A moment bootstrap for the spinless t–V model on a two-dimensional net with triangles and two sites per cell at n = 1/4

Spinless fermions move on an infinite two-dimensional lattice with sites A and B in each cell. Each cell's bonds, with the far end's cell offset in brackets, are of two types:
  α: A–B, B–A(1,0), B–A(0,1), B–A(1,1)
  β: A–A(1,0)
Coordination numbers are 6 for A, and 4 for B.

  H = Σ_bonds [−t T_ij + V n_i n_j],

with T_ij = c†_i c_j + h.c. and n_i = c†_i c_i. Here t = 1 and V = 1. There are n = 1/4 fermions per site, or 1/2 per cell, and e is the ground-state energy per site. Which families of operators raise the lower bound on e most?

Bounds on e are rounded outwards (lower ones down, upper ones up). Gaps and percentages come from the rounded bounds.

For any operators O_a, the matrix ⟨O_a† O_b⟩ is positive semidefinite. The expectation values (moments) of a ground state averaged over the symmetries of H obey this. So the least energy of all symmetric moments that do, and that have the given density, is a lower bound, which a sum of squares certifies. Sites are named by position, so B10 is site B of cell (1,0). The equations of motion
  [c(A11), H] = −[c(B00) + c(A01) + c(B01) + c(B10) + c(B11) + c(A21)] + [n(B00) + n(A01) + n(B01) + n(B10) + n(B11) + n(A21)] c(A11),
  [c(B00), H] = −[c(A00) + c(A01) + c(A10) + c(A11)] + [n(A00) + n(A01) + n(A10) + n(A11)] c(B00)
suggest which O to try.

Positive density matrices on single bonds, kept throughout, give e ≥ −1.2808. At that optimum the amplitudes g = ⟨c†_i c_j⟩ around site A have Σg² = 4 × 0.2425² + 2 × 0.3106² ≈ 0.428, above Pauli's limit ⟨n⟩(1 − ⟨n⟩) = 0.311 × 0.689 ≈ 0.214. Operators are taken from windows: those of radius 0 to 3, counted in bonds, around the sites A00 A10 hold 2, 10, 24 and 44 sites. Taking as O every c_i and c†_i in the largest window gives −0.8208. With windows of radius 0, 1, 2 and 3 this bound is −1.2808, −0.9654, −0.8414 and −0.8208.

Upper bounds come from trial states. Uncorrelated sites, filled at random, have energy 0.15625. A Hartree–Fock state with about equal densities on equivalent sites gives e ≤ −0.6988. Separate strips holding 9/10 of the bonds, in matrix-product states of bond dimension 50, give e ≤ −0.6463. A gap is the distance from a lower bound to −0.6988, relative to the energy 0.15625 + 0.6988 ≈ 0.8551 gained over the uncorrelated sites.

Each round now tries every remaining family and keeps the best. One-site operators fill the window of radius 2, and the others that of radius 1, which has 15 bonds. Here a pair i, j is a bond; a triple i, j, k is any three connected sites; l is two bonds from i; ñ_i = n_i − ½. Adjoints are included. The 6-site ρ is the density matrix of the sites A00 B00 A01 A10 B10 A11. A ground state also has ⟨[H, O]⟩ = 0, which is tried for number-conserving O of low degree whose equation needs no new moments. Trials above a size limit were skipped. Each entry is the rise of the rounded lower bound, in percent of the distance 0.1220 from −0.8208 to the upper bound, and 0 stands for anything under 0.05.
family | new moments at first | round 1 | round 2 | round 3
{n_i, c†_i c_j} | 106 | 1.1 | 0.3 | 0
c_i c_j | 22 | 0 | 0 | 0
ñ_i c_j | 205 | 45.9 | kept | kept
ñ_i ñ_j | 20 | 0 | 0 | 0
c†_i c_j c_k | 838 | 0 | 12.2 | not tried
ñ_i ñ_j c_k | 962 | 2.7 | 13.2 | kept
c_i c_j c_k | 164 | 0 | 0 | 0
c†_i c_l | 79 | 0 | 0 | 0
c_i c_l | 53 | 0 | 0 | 0
6-site ρ | 221 | 19.2 | 5.7 | 0.4
⟨[H, O]⟩ = 0 | 0 | no equations | 0.1 | 0.1
Once ñ_i c_j is in, the gain from c†_i c_j c_k grows from 0% to 12.2%. Once ñ_i c_j is in, the gain from ñ_i ñ_j c_k grows from 2.7% to 13.2%. Most of what 6-site ρ offered in round 1 is also supplied by ñ_i c_j. Most of what 6-site ρ offered in round 2 is also supplied by ñ_i ñ_j c_k.

In the ladder each row adds to those above it. The last columns are some uncertified means at one optimum. Sums and limits use their unrounded values.
added | moments | largest matrix | seconds for this solve alone | lower bound | gap | T_ij on α | n_i n_j on α | T_ij on β | n_i n_j on β | Σg² | Pauli's limit
bonds only | 6 | 2 | <0.1 | −1.2808 | 68% | 0.485 | 0.000 | 0.621 | 0.000 | 0.428 | 0.214
c_i | 66 | 44 | <0.1 | −0.8208 | 14% | 0.313 | 0.000 | 0.389 | 0.000 | 0.174 | 0.213
ñ_i c_j | 271 | 74 | 0.3 | −0.7648 | 7.7% | 0.314 | 0.011 | 0.347 | 0.033 | 0.159 | 0.206
ñ_i ñ_j c_k | 1263 | 164 | 6 | −0.7487 | 5.8% | 0.315 | 0.019 | 0.356 | 0.042 | 0.163 | 0.209
6-site ρ | 1439 | 164 | 8 | −0.7482 | 5.8% | 0.315 | 0.020 | 0.358 | 0.041 | 0.163 | 0.210

From the bound −0.7482 after round 3, leaving out c_i costs 0.1233; ñ_i ñ_j c_k costs 0.0097; ñ_i c_j costs 0.0096; 6-site ρ costs 0.0005.

The gap 0.0494 of the best bound splits among the terms of H by the difference of their uncertified means:
term | coefficient per site | mean in the bound | in the best trial state | part of the gap
T_ij on α bonds | −2 | 0.3154 | 0.3024 | 0.026
n_i n_j on α bonds | 2 | 0.0204 | 0.0361 | 0.031
T_ij on β bonds | −0.5 | 0.3575 | 0.3901 | −0.016
n_i n_j on β bonds | 0.5 | 0.0414 | 0.0575 | 0.008

Result: −0.7482 ≤ e ≤ −0.6988, a gap of 5.8%.